Local energies of the spin-(½, 1) Ising chain with single-ion anisotropy and a field along x

Each cell n ∈ ℤ has spins aₙ and bₙ of lengths ½ and 1 (ħ = 1), and

H = Σₙ [aᶻₙbᶻₙ + bᶻₙaᶻₙ₊₁ + 2 (bᶻₙ)² − 0.5 (aˣₙ + bˣₙ)].

Bound the ground-state energy per cell, e, by Barta's inequality with Jastrow functions.

Bounds are rounded outwards (lower ones down, upper ones and ⟨H⟩ up), but values after ≈ are rounded to the nearest. Gaps come from the printed bounds.

No off-diagonal element in the z basis is positive. The ground state is then nonnegative, so for any ψ > 0, e is an average of the local energy Hψ/ψ per cell over configurations, and at least its minimum. For spins of length s and z component m, put ψ = φ Π √binomial(2s, s + m). A step from m to m ± 1 then contributes s ∓ m in place of a square root. A pattern lists the sites in the order a₁, b₁, a₂, … and repeats. In patterns, +, 0 and − are m = 1, 0 and −1.

For φ = 1 the local energy is 2.25 on ↑+, −0.75 on ↑0, 0.25 on ↑−, 0.75 on ↑+↑0 and −0.25 on ↑0↑−, and a search of all patterns finds nothing lower than −0.75.

For φ = Πₙ u^((bᶻₙ)²), lowering aᶻₙ multiplies φ by 1; lowering bᶻₙ, by u^(−2bᶻₙ + 1) (with the values before the move).

pattern | local energy | at u = 3/7
↑+ | 2.75 − 0.5u⁻¹ | 1.5833
↑0 | −0.25 − 0.5u | −0.4643
↑− | 0.75 − 0.5u⁻¹ | −0.4167
↑+↑0 | 1.25 − 0.25(u⁻¹ + u) | 0.5595
↑0↑− | 0.25 − 0.25(u⁻¹ + u) | −0.4405

Each piece of the local energy depends on at most two consecutive spins, so a configuration is a path through overlapping words, and the lowest is a cycle. The table shows a few, including the lowest from a search of them all, the pattern ↑0, so e ≥ −13/28 ≈ −0.4643.

For φ = Πₙ u^(2 (aᶻₙbᶻₙ + bᶻₙaᶻₙ₊₁)) v^((bᶻₙ)²), lowering aᶻₙ multiplies φ by u^(−2bᶻₙ₋₁ − 2bᶻₙ); lowering bᶻₙ, by u^(−2aᶻₙ − 2aᶻₙ₊₁) v^(−2bᶻₙ + 1).

pattern | local energy | at u = 9/11, v = 4/15
↑+ | 3 − 0.25u⁻⁴ − 0.5u⁻²v⁻¹ | −0.3588
↑0 | −0.25 − 0.25(u⁻²v + u²v) | −0.39422
↑− | 1 − 0.5u²v⁻¹ − 0.25u⁴ | −0.3672
↑+↑0 | 1.5 − 0.25(u⁻²v⁻¹ + u⁻²) − 0.125(u⁻²v + u²v) | −0.3460
↑0↓0 | −0.25 − 0.5v | −0.3833

With words of three spins, the search finds no cycle below the pattern ↑0, so e ≥ −0.3943.

A matrix-product state of bond dimension 16 gives e ≤ −0.379790. Each row below optimizes one factor for every product of z components of its type and of even degree. Distances count places in the order above. The factors printed above were simplified, so a row of the same type can do better. A gap is the distance to −0.379790 as a fraction of that bound's depth below the infinite-temperature energy of 4/3.

products | factors | e ≥ | gap | some lowest patterns | ⟨H⟩ in ψ | time
one site | 1 | −0.458 | 4.6% | ↓+, ↓0 | −0.310 | 0.01 s
pairs, distance ≤ 1 | 3 | −0.392 | 0.71% | ↑+, ↓+, ↓0 | −0.37925 | 0.01 s
pairs, distance ≤ 2 | 5 | −0.3842 | 0.26% | ↑−, ↓+, ↓0 | −0.37953 | 0.01 s
pairs, distance ≤ 3 | 7 | −0.3842 | 0.26% | ↑+, ↑−, ↓+ | −0.37953 | 0.02 s
pairs, distance ≤ 4 | 9 | −0.3841 | 0.25% | ↑+, ↑−, ↓+ | −0.37953 | 0.08 s
pairs, distance ≤ 5 | 11 | −0.3841 | 0.25% | ↑+, ↑−, ↓+ | not computed | 0.3 s
degree ≤ 4, distance ≤ 2 | 9 | −0.38017 | 0.022% | ↑−, ↓+, ↓0 | −0.37978 | 0.04 s
degree ≤ 4, distance ≤ 3 | 19 | −0.38001 | 0.013% | ↑0, ↑−, ↓+ | −0.37979 | 0.2 s

So local energies and that state give −0.38001 ≤ e ≤ −0.379790. The lower bound comes from the optimized factors of the row “degree ≤ 4, distance ≤ 3”, by a separate certificate that is not printed. For comparison, locally translation-invariant density matrices on five spins give e ≥ −0.379816 (0.08 s), a gap of 0.000026, which is 8.5 times narrower than the 0.000220 of local energies. Altogether, with those density matrices, −0.379816 ≤ e ≤ −0.379790.